Local energies of the spin-1 XX comb

Each cell n ∈ ℤ has spins aₙ and bₙ of length 1 (ħ = 1), and

H = Σₙ [aˣₙaˣₙ₊₁ + aʸₙaʸₙ₊₁ + 0.75 (aˣₙbˣₙ + aʸₙbʸₙ)].

Bound the ground-state energy per cell, e, by Barta's inequality with Jastrow functions.

Bounds are rounded outwards (lower ones down, upper ones and ⟨H⟩ up), but a fraction's decimal after ≈ is rounded to the nearest. Gaps come from the printed bounds.

Turning a₁, b₂, a₃, b₄, … by π about z leaves no positive off-diagonal element. The ground state is then nonnegative, so for any ψ > 0, e is an average of the local energy Hψ/ψ per cell over configurations, and at least its minimum. For spins of length s and z component m, put ψ = φ Π √binomial(2s, s + m). A step from m to m ± 1 then contributes s ∓ m in place of a square root. A pattern lists the sites in the order a₁, b₁, a₂, … and repeats. In patterns, +, 0 and − are m = 1, 0 and −1.

For φ = 1 the local energy is 0 on ++, −0.75 on +0, −1.5 on +−, −1.75 on 0+, −2.75 on ++−+, −3.125 on +0−+ and −3.5 on +−−+, and a search of all patterns finds nothing lower than −3.5.

For φ = Πₙ u^((aᶻₙ)² + (bᶻₙ)²), lowering aᶻₙ and raising aᶻₙ₊₁ multiplies φ by u^(−2aᶻₙ + 2aᶻₙ₊₁ + 2); lowering aᶻₙ and raising bᶻₙ, by u^(−2aᶻₙ + 2bᶻₙ + 2) (with the values before the move).

pattern | local energy | at u = 6/5
++ | 0 | 0.0000
+0 | −0.75 | −0.7500
+− | −1.5u⁻² | −1.0417
0+ | −0.75 − u² | −2.1900
00 | −1.75u² | −2.5200
+−−+ | −3.5u⁻² | −2.4306
0+00 | −0.375 − 1.375u² | −2.3550

Each piece of the local energy depends on at most three consecutive spins, so a configuration is a path through overlapping words, and the lowest is a cycle. The table shows a few, including the lowest from a search of them all, the pattern 00, so e ≥ −2.52.

For φ = Πₙ u^((aᶻₙ)²) v^(aᶻₙbᶻₙ) w^(bᶻₙaᶻₙ₊₁), lowering aᶻₙ and raising aᶻₙ₊₁ multiplies φ by u^(−2aᶻₙ + 2aᶻₙ₊₁ + 2) v^(−bᶻₙ + bᶻₙ₊₁) w^(−bᶻₙ₋₁ + bᶻₙ); lowering aᶻₙ and raising bᶻₙ, by u^(−2aᶻₙ + 1) v^(aᶻₙ − bᶻₙ − 1) w^(−bᶻₙ₋₁ + aᶻₙ₊₁).

pattern | local energy | at u = 9/8, v = 12/13, w = 13/12
++ | 0 | 0.0000
+0 | −0.75u⁻¹w | −0.7222
+− | −1.5u⁻¹vw² | −1.4444
0+ | −0.75uw − u² | −2.1797
00 | −0.75uv⁻¹ − u² | −2.1797
++−+ | −2u⁻² − 0.75u⁻¹v | −2.1956
++−0 | −2u⁻²v⁻¹w − 0.375u⁻¹ | −2.1879
++−− | −2u⁻²v⁻²w² | −2.1766
+0−+ | −2u⁻²vw⁻¹ − 0.375u⁻¹w⁻² − 0.75u⁻¹vw⁻¹ | −2.1986
+−−+ | −2u⁻²v²w⁻² − 1.5u⁻¹vw⁻² | −2.1960
+−0−0+−+ | −0.5u⁻²v² − 0.375(u⁻¹vw⁻¹ + u⁻¹v) − 0.25(w⁻² + w²) − 0.1875(u + uw) − 0.125(u²v⁻² + u²v²) | −2.1947

With words of five spins, the search finds no cycle below the pattern +0−+, so e ≥ −3344/1521 ≈ −2.1986.

A matrix-product state of bond dimension 32 gives e ≤ −1.892. Each row below optimizes one factor for every product of z components of its type and of even degree. Distances count places in the order above. The factors printed above were simplified, so a row of the same type can do better. A gap is the distance to −1.892 as a fraction of |e| ≈ 1.892.

products | factors | e ≥ | gap | some lowest patterns | ⟨H⟩ in ψ | time
one site | 2 | −2.475 | 31% | 00, +−−+ | −1.698 | 0.01 s
pairs, distance ≤ 1 | 4 | −2.190 | 16% | 00, ++−0, ++−− | −1.749 | 0.03 s
pairs, distance ≤ 2 | 6 | −2.018 | 6.7% | 00, ++−−, +−+−−+−+ | −1.839 | 0.05 s
pairs, distance ≤ 3 | 8 | −2.003 | 5.9% | 00, +−−+, ++−−00 | −1.839 | 0.3 s
degree ≤ 4, distance ≤ 1 | 6 | −2.188 | 16% | 0+, 00, 0− | −1.743 | 0.03 s
degree ≤ 4, distance ≤ 2 | 16 | −2.007 | 6.1% | 00, ++−−, 0+0− | −1.840 | 0.2 s

So local energies and that state give −2.003 ≤ e ≤ −1.892. The lower bound comes from the optimized factors of the row “pairs, distance ≤ 3”, by a separate certificate that is not printed. For comparison, locally translation-invariant density matrices on six spins give e ≥ −1.951 (1 s), a gap of 0.059, which is 1.9 times narrower than the 0.111 of local energies. Altogether, with those density matrices, −1.951 ≤ e ≤ −1.892.